TM gap above band 9 of a hexagonal photonic crystal of round rods, with plane group p6

Light in the plane of an infinite crystal obeys −∇²E = (2πν)² εE, for the field perpendicular to the plane, where ν is 1 over the vacuum wavelength. The cell is spanned by two unit vectors 120° apart. With centres in fractional coordinates, ε = 9 in discs of radius 0.05 centred at (1/6, 1/2), (1/3, 5/6), (1/2, 1/3), (1/2, 2/3), (2/3, 1/6) and (5/6, 1/2); and ε = 1 elsewhere. Bound max ν₉(k) and min ν₁₀(k) over the Brillouin zone.

Bounds, including that on |k|, are rounded outwards (lower ones down, upper ones up). So are the percentages that bound gap/midgap, which come from the printed bounds on ν.

Wave vectors are listed in the reciprocal basis, so exp(2πi G·r) is periodic for integers G = (h, j), and |G|² = (4/3)[h² + hj + j²]. The discs fill f = 6×π×0.05²/(√3/2) ≈ 0.05441 of the cell. So ε has mean 1.435 and Fourier coefficients 8 × f F S, where F = 2J₁(x)/x at x = 2π|G| × radius, and S is the mean of exp(−2πi G·r) over the centres. These are the first few, with each entry calculated from unrounded values:

G | G² | x | F | S | coefficient
(1, 0) | 4/3 | 0.36 | 0.984 | −0.333 | −0.143
(1, 1) | 4 | 0.63 | 0.951 | 0.167 | 0.069
(2, 0) | 16/3 | 0.73 | 0.936 | 0 | 0
(1, 2) | 28/3 | 0.96 | 0.889 | 0.667 | 0.258
(2, 1) | 28/3 | 0.96 | 0.889 | −0.333 | −0.129
(3, 0) | 12 | 1.09 | 0.859 | −0.333 | −0.125
(2, 2) | 16 | 1.26 | 0.815 | −0.5 | −0.177

Write [g] for a function's matrix in the kept plane waves. Ritz's method, with [ε], gives upper bounds. By Cauchy–Schwarz, multiplication by a positive g is at least the operator that is [1/g]⁻¹ on those waves and 0 on the rest. Apply that to g = c − ε, with a constant c > 9. The omitted waves then decouple and see ε = c. So replacing [ε] by c − [1/g]⁻¹ gives lower bounds, so long as each omitted wave has |k + G|² ≥ cν².

Symmetry and time reversal leave 1/6 of the zone, a triangle with corners Γ = (0, 0), K′ = (2/3, −1/3) and K = (1/3, 1/3). There |k| ≤ 0.667, so c = (least omitted |G| − 0.667)²/1.73², rounded down, serves up to ν = 1.73. Where a coarse search puts the edges:

waves | next G² | c | ν₉ at M = (1/2, 0) | ν₁₀ at M = (1/2, 0) | time
13 | 16/3 | 0.901 | ≤ 1.580, no lower bound | ≤ 1.778, no lower bound | 2 ms
43 | 52/3 | 4.08 | ≤ 1.498, no lower bound | ≤ 1.584, no lower bound | 3 ms
121 | 48 | 13 | [1.412, 1.462] | [1.492, 1.568] | 18 ms
349 | 388/3 | 38.2 | [1.4460, 1.4504] | [1.5519, 1.5585] | 0.2 s

With 349 waves, the symmetry points and corners have:

k | vacuum ν² | ν₉ | ν₁₀
Γ | 0, 4/3 (×6), 4 (×6) | [1.396, 1.402] | [1.601, 1.609]
M = (1/2, 0) | 1/3 (×2), 1 (×2), 7/3 (×4), 3 (×2) | [1.446, 1.451] | [1.551, 1.559]
K′ | 4/9 (×3), 16/9 (×3), 28/9 (×6) | [1.411, 1.416] | [1.611, 1.620]

The quadratic form is convex in k. So on a triangle, the top Ritz value in the centre's nine lowest states is greatest at a corner, and bounds ν₉ from above. Five triangles give ν₉ ≤ 1.482:

corners | its ν there
Γ, (1/3, −1/6), (1/6, 1/6) | 1.427, 1.448, 1.440
(1/6, 1/6), (1/3, −1/6), (1/3, 1/12) | 1.438, 1.446, 1.449
(1/6, 1/6), (1/3, 1/12), K | 1.447, 1.449, 1.458
(1/3, −1/6), (1/2, 0), K | 1.468, 1.464, 1.482
(1/3, −1/6), K′, (1/2, 0) | 1.454, 1.453, 1.472

For ν₁₀, take the lower-bound form, replace it by its tangent in k at the centre, and add a large penalty, of rank nine, on its own nine lowest states there. The least eigenvalue is then at most ν₁₀², and concave in k, so it's least at a corner. Five triangles give ν₁₀ ≥ 1.523:

corners | its ν there
Γ, (1/3, −1/6), (1/6, 1/6) | 1.584, 1.552, 1.555
(1/6, 1/6), (1/3, −1/6), K | 1.568, 1.528, 1.552
(1/3, −1/6), (1/2, 0), (1/3, 1/12) | 1.558, 1.533, 1.552
(1/3, −1/6), K′, (1/2, 0) | 1.548, 1.593, 1.523
(1/3, 1/12), (1/2, 0), K | 1.549, 1.532, 1.593

Now bisect the worst cell repeatedly, each half keeping its parent's bound if that is better.

triangles | max ν₉ ≤ | min ν₁₀ ≥ | gap/midgap ≥ | time
1 + 1 | 1.558 | 1.480 | not proved | 76 ms
5 + 5 | 1.482 | 1.523 | 2.7% | 0.4 s
20 + 20 | 1.456 | 1.546 | 5.9% | 1.7 s
80 + 80 | 1.451 | 1.551 | 6.6% | 7.9 s

So 1.451 < ν < 1.551 has no TM mode. Conversely ν₉ ≥ 1.446 at M = (1/2, 0) and ν₁₀ ≤ 1.5585 there too, which encloses both edges and limits the ratio to 7.5%. Before rounding, the cutoff's uncertainty in those two levels makes up nearly all of the enclosures' combined width. Those two Ritz states hold 25% and 15% of their electric energy where ε = 9.

TE modes fill this gap: band 7 runs from below 1.129 at Γ to above 1.585 at K′.

With 151 waves and other sizes:

radius | max ν₉ | min ν₁₀
0.035 | [1.394, 1.550] | [1.539, 1.624]
0.045 | [1.408, 1.482] | [1.461, 1.588]
0.055 | [1.375, 1.437] | [1.376, 1.597]
0.065 | [1.292, 1.403] | [1.304, 1.511]